Building the Kantorovich potential of three electrons on 6 sites of a square lattice

A finite lattice model has three electrons, at most one per site. The sites are A (0,0), B (0,1), C (1,1), D (2,1), E (0,2), F (1,2):

  A
  B C D
  E F

The softened Coulomb pair energy 300/√(r² + 9) is rounded to w = 95, 90, 83, 80 at squared distances r² = 1, 2, 4, 5. The mean occupations are ρ = A 0.4, B 0.2, C 0.8, D 0.6, E 0.6, F 0.4. A plan is a mixture of configurations (lists of occupied sites) with these means, and V is the least mean repulsion of any plan. No quantum state with these occupations has less.

The pair energies are
   B  C  D  E  F
A 95 90 80 83 80
B    95 83 95 90
C       95 90 95
D          80 90
E             95

Given any potential u on the sites, call a configuration's repulsion minus its sum of u its net energy. If c is the lowest of the 20 net energies, averaging gives V ≥ c + Σ u_i ρ_i. Start from the Hartree potential Σ_{j≠i} w_ij ρ_j, rounded: u = A 221, B 257, C 204, D 209, E 210, F 237. The lowest is ABF, with c = 265 − 221 − 257 − 237 = −450, so V ≥ −450 + 649.2 = 199.2.

If every lowest configuration has at most k electrons in a set S, but ρ(S) > k, raising u on S by δ gains δ(ρ(S) − k), until a fuller configuration ties. Each step scans many sets for an S with a large gain. It lists the configurations that are lowest, then one that ties with them soonest and its present net energy.
1. S = CE has ρ = 1.4 but gets none from ABF. BEF has 1 there, at 280 − 257 − 210 − 237 = −424, so δ = 26. Now u = (221, 257, 230, 209, 236, 237), c = −450, V ≥ 235.6.
2. S = ACD has ρ = 1.8 but gets at most 1 from ABF, BEF. ABD has 2 there, at 258 − 221 − 257 − 209 = −429, so δ = 21. Now u = (242, 257, 251, 230, 236, 237), c = −471, V ≥ 252.4.
3. S = CDEF has ρ = 2.4 but gets 1 from ABD, ABF. ACE has 2 there, at 263 − 242 − 251 − 236 = −466, so δ = 5. Now u = (242, 257, 256, 235, 241, 242), c = −476, V ≥ 259.4.
4. S = CDEF has ρ = 2.4 but gets at most 2 from ABD, ABF, ACE. CDE has 3 there, at 265 − 256 − 235 − 241 = −467, so δ = 9. Now u = (242, 257, 265, 244, 250, 251), c = −494, V ≥ 263.
5. S = ABDF has ρ = 1.6 but gets 1 from ACE, CDE. ACF has 2 there, at 265 − 242 − 265 − 251 = −493, so δ = 1. Now u = (243, 258, 265, 245, 250, 252), c = −495, V ≥ 263.6.

The lowest configurations can now be mixed into ρ, and such a plan attains the bound:
probability | configuration | repulsion | sum of u
0.4 | CDE | 95 + 90 + 80 = 265 | 760
0.2 | ACF | 90 + 80 + 95 = 265 | 760
0.2 | ADE | 80 + 83 + 80 = 243 | 738
0.2 | BCF | 95 + 90 + 95 = 280 | 775
Hence V = 0.4·265 + 0.2·265 + 0.2·243 + 0.2·280 = 263.6, which is 60.88 below the mean field, Σ_{i<j} w_ij ρ_i ρ_j = 324.48. Relative to that 60.88, the gap was 106% initially, 46% after step 1, 6.9% after step 3 and 0.99% after step 4.

Since c doesn't depend on ρ, the same u is a tangent bound for every other density:
charge moved | tangent bound | exact | an optimal plan
0.2 from A to E | 263.6 + 0.2·7 = 265 | 266.6 | 0.4 CDE + 0.2 ADE + 0.2 BCF + 0.2 CEF
0.2 from B to C | 263.6 + 0.2·7 = 265 | 265 | 0.6 CDE + 0.4 ACF
0.2 from F to E | 263.6 − 0.2·2 = 263.2 | 263.2 | 0.4 CDE + 0.2 ACE + 0.2 ADE + 0.2 BCF
0.4 from A to B | 263.6 + 0.4·15 = 269.6 | 269.6 | 0.4 BCF + 0.4 CDE + 0.2 BDE